Two-sided Dirac bounds for a quark with scalar confinement

In the continuum in two dimensions (ħ = c = 1, unit mass), the radial Dirac equations are G′ + κG/r = (1 + S + E − V)F and F′ − κF/r = (1 + S − E + V)G, with V = −0.3/r and S = 2√r. The less singular solution is taken at r = 0. Bound the lowest level above −1 for κ = −1/2, κ = −3/2 and κ = 1/2. Errors are relative to E.

Bounds are rounded outwards (lower ones down, upper ones up). Errors come from the printed numbers.

Eliminating F shows that Q = ∫[(G′ + κG/r)²/(1 + S + E − V) + (1 + S − E + V)G²] dr vanishes on an eigenfunction. Its denominator is positive for E > −1, as V ≤ S. Completing the square with any guess y(r) for −F/G gives Q ≥ ∫(1 + y²)(L − E)G² dr, where L = V + ((1 + S)(1 − y²) + y′ − 2κy/r)/(1 + y²). So E ≥ inf L. Since Q falls as E rises, any G with Q < 0 at a trial energy puts a level below it (Talman's minimax). Averages are taken in G². From a simple start, and with coefficients from convex optimization, each step adds the term that does best and can be rounded and proved in interval arithmetic, with near ties going to the shorter formula. A few of the others, picked by rank, are compared with it, using unrounded and uncertified optima. The tables give L at a few radii, the lower bound's error, and the time to round and prove it. Errors are measured from the middle of a validated node count's interval.

Take κ = −1/2.
1. With y = 0.45, L = V + (0.7975(1 + S) + 0.45/r)/1.2025 ≥ 1.62, tightest at r ≈ 0.23.
2. Adding e^(−2r) removes 94% of the error. That gain would be 96% as large with 1/(0.5 + r) and 46% with r/(0.1 + r). With y = 0.547 − 0.2046e^(−2r), y′ + y/r = 0.547/r + 0.2046(2 − 1/r)e^(−2r) and L ≥ 1.83, tightest at r ≈ 0.079 and 0.52.
3. Adding r e^(−10r) removes 48% of the error. That gain would be 91% as large with r/√(0.25 + r²) and 30% with 1/(0.1 + r). With y = 0.5497 − 0.2158e^(−2r) + 0.12r e^(−10r), y′ + y/r = 0.5497/r + 0.2158(2 − 1/r)e^(−2r) + 0.24(1 − 5r)e^(−10r) and L ≥ 1.8362, tightest at r ≈ 0.16 and 0.53.
A node count gives 1.84280 < E < 1.84281.
step | L(0.03) | L(0.15) | L(0.37) | L(0.7) | L(1) | error | time
1 | 3.37 | 1.67 | 1.67 | 1.88 | 2.06 | 12% | 10 ms
2 | 1.882 | 1.837 | 1.834 | 1.837 | 1.878 | 0.69% | 0.1 s
3 | 1.8450 | 1.8363 | 1.8382 | 1.8411 | 1.8765 | 0.36% | 0.3 s
G = √r e^(−2.4r) has ⟨V + S⟩ = √30 √π/8 − 36/25 ≈ −0.22648 and ⟨2.4²/(2.866 + S − V)⟩ ≈ 1.09187, whose sum is below 0.866, so E ≤ 1.866 (1.3%). G = r^0.45 e^(−2.21r) has ⟨V + S⟩ ≈ −0.24468 and ⟨(0.05/r + 2.21)²/(2.86 + S − V)⟩ ≈ 1.10381, whose sum is below 0.86, so E ≤ 1.86 (0.93%). The Schrödinger equation gives about 2.668, rest mass included, which these bounds exclude even without the node count.

Take κ = −3/2.
1. With y = 0.3, L = V + (0.91(1 + S) + 0.9/r)/1.09 ≥ 2.98, tightest at r ≈ 0.73.
2. Adding r/(2 + r) removes 96% of the error. That gain would be 95% as large with r/√(4 + r²). With y = 0.14 + 0.5646r/(2 + r), y′ + 3y/r = 0.42/r + 0.5646(8 + 3r)/(2 + r)² and L ≥ 3.1168, tightest at r ≈ 0.66 and 2.0.
3. Adding r/√(0.25 + r²) removes 90% of the error. That gain would be 94% as large with 1/(0.5 + r). With y = 0.1165 + 0.545r/(2 + r) + 0.0318r/√(0.25 + r²), y′ + 3y/r = 0.3495/r + 0.545(8 + 3r)/(2 + r)² + 0.2544(1 + 3r²)/(1 + 4r²)^(3/2) and L ≥ 3.12157, tightest at r ≈ 1.2.
A node count gives 3.122079 < E < 3.122080.
step | L(0.2) | L(0.54) | L(0.9) | L(1.3) | L(2) | error | time
1 | 4.21 | 3.04 | 3.00 | 3.14 | 3.46 | 4.6% | 20 ms
2 | 3.254 | 3.1184 | 3.1182 | 3.1188 | 3.1171 | 0.17% | 0.1 s
3 | 3.13193 | 3.12169 | 3.12164 | 3.12161 | 3.12507 | 0.016% | 0.2 s
G = r^(3/2) e^(−2.1r) has ⟨V + S⟩ ≈ 1.47190 and ⟨2.1²/(4.156 + S − V)⟩ ≈ 0.68320, whose sum is below 2.156, so E ≤ 3.156 (1.1%). G = r^(3/2) e^(−3.08√(r² + 1)) has ⟨V + S⟩ ≈ 1.490119 and ⟨(3.08r/√(1 + r²))²/(4.1244 + S − V)⟩ ≈ 0.634230, whose sum is below 2.1244, so E ≤ 3.1244 (0.074%).

Take κ = 1/2.
1. With y = −0.5, L = V + (0.75(1 + S) + 0.5/r)/1.25 ≥ 1.59, tightest at r ≈ 0.30.
2. Adding r/(0.2 + r) removes 98% of the error. That gain would be 91% as large with r/√(0.25 + r²). With y = −2.43 + 2.972r/(0.2 + r), y′ − y/r = 2.43/r − 74.3r/(1 + 5r)² and L ≥ 3.052, tightest at r ≈ 0.27 and 1.0.
3. Adding r/(0.04 + r²) removes 68% of the error. That gain would be 99% as large with r e^(−5r). With y = −2.84 + 3.392r/(0.2 + r) + 0.0557r/(0.04 + r²), y′ − y/r = 2.84/r − 84.8r/(1 + 5r)² − 69.625r²/(1 + 25r²)² and L ≥ 3.0711, tightest at r ≈ 0.38 and 0.98.
A node count gives 3.07991 < E < 3.07992.
step | L(0.08) | L(0.38) | L(0.77) | L(1.2) | L(2) | error | time
1 | 2.19 | 1.60 | 1.78 | 2.00 | 2.35 | 48% | 20 ms
2 | 3.393 | 3.062 | 3.058 | 3.057 | 3.139 | 0.91% | 0.1 s
3 | 3.0793 | 3.0714 | 3.0735 | 3.0750 | 3.1455 | 0.29% | 0.3 s
G = r^(3/2) e^(−2.3r) has ⟨V + S⟩ ≈ 1.34777 and ⟨(2/r − 2.3)²/(4.113 + S − V)⟩ ≈ 0.76427, whose sum is below 2.113, so E ≤ 3.113 (1.1%).

Without the node counts, the best bounds above put E(−3/2) − E(−1/2) between 1.261 and 1.289, and E(1/2) − E(−3/2) between −0.054 and −0.008, which fixes the sign of this spin–orbit splitting.